Two equal rooms joined by two doors

The hard box 0 < x < 8, 0 < y < 8 has a thin hard wall at x = 4, open for 0 < y < 3 and 6 < y < 7. Bound the lowest levels of the continuum −∇².

Bounds, including those on the lowest level's shift, are rounded outwards (lower ones down, upper ones up). Gaps and the shift come from the printed numbers.

Without the wall, the first levels are π²/32 = 0.3084 and 5π²/64 = 0.7711. With the doors shut, the first is 5π²/64 = 0.7711. At energy E, the mode sin qy with q = mπ/8 has κ = √(q² − E), and with unit value at the wall and zero at both ends, its slope drops there by D = 2κ coth 4κ.

Weinstein's method lowers the levels by relaxing ψ = 0 on the wall to the single condition ∫gψ dy = 0. Take g = 12 on (3, 3.25), 3 on (3.25, 5.75), 2 on (5.75, 6) and 2 on (7, 7.25), so that G = ∫g sin qy dy = [12 cos(3q) − 9 cos(13q/4) − cos(23q/4) − 2 cos(6q) + 2 cos(7q) − 2 cos(29q/4)]/q. At E = 0.642:

m | κ | D | G | G²/D ≤
1 | 0.6984i | −3.851 | 10.426 | −28.22
2 | 0.1586i | 0.4311 | −1.344 | 4.20
3 | 0.86366 | 1.7308 | −5.0269 | 14.61
4 | 1.351 | 2.702 | −0.818 | 0.25
5 | 1.7926 | 3.585 | 0.706 | 0.14
6 | 2.216 | 4.432 | 2.186 | 1.08
7 | 2.6295 | 5.259 | 2.423 | 1.12
8 | 3.0377 | 6.075 | −2.842 | 1.33
9 | 3.4423 | 6.885 | −2.104 | 0.65
10 | 3.8444 | 7.689 | 0.264 | 0.01

The later terms add at most 4.62, for a total of at most −0.21. A negative total means that the constraint removes the one level below E, so λ₁ ≥ 0.642. From above, let ψ solve −∇²ψ = Eψ in each room. Across the doors it is piecewise linear, with 0 at the ends and 6 at 1.5, 5 at 2.5 and 1 at 6.5. Its transform is F = [5 sin(3q/2) + 9 sin(5q/2) − 10 sin(3q) − 2 sin(6q) + 4 sin(13q/2) − 2 sin(7q)]/q². At E = 0.662:

m | κ | D | F | F²D ≤
1 | 0.7126i | −4.755 | 6.906 | −226.7
2 | 0.2125i | 0.3734 | 9.049 | 30.6
3 | 0.8520 | 1.708 | 8.032 | 110.2
4 | 1.34365 | 2.687 | 2.571 | 17.8
5 | 1.787 | 3.574 | −0.954 | 3.3
6 | 2.2113 | 4.423 | −2.069 | 19.0
7 | 2.6257 | 5.251 | −1.465 | 11.3
8 | 3.0344 | 6.069 | 0.811 | 4.0
9 | 3.4394 | 6.879 | 0.489 | 1.7
10 | 3.842 | 7.684 | 0.248 | 0.5

The later terms add at most 27.3, for a total of at most −1. This has the sign of ∫|∇ψ|² − Eψ², so λ₁ ≤ 0.662. With several functions of each kind the sums become matrices, whose negative eigenvalues count the levels. The first row below starts afresh, with a constant g on each piece of wall and a single hat function in each door, and later rows subdivide these, most finely near the wall's tips. Levels that the first row already fixes to within 0.05% are left out.

functions g, ψ | λ₁ | λ₃ | λ₅ | λ₁'s gap/shift | time
2, 2 | 0.602 to 0.687 | 0.89 to 1.07 | 1.61 to 1.76 | 71% | 80 ms
9, 6 | 0.646 to 0.657 | 1.028 to 1.043 | 1.720 to 1.744 | 9.1% | 0.1 s
18, 14 | 0.6495 to 0.6521 | 1.032 to 1.037 | 1.726 to 1.731 | 2.2% | 0.3 s
37, 32 | 0.65053 to 0.65075 | 1.034 to 1.035 | 1.727 to 1.728 | 0.18% | 0.5 s

The shift of λ₁ from the shut room is 0.1203 to 0.1206, and the table divides by the first. This shift is also the splitting from the lowest odd state, since that ignores the doors.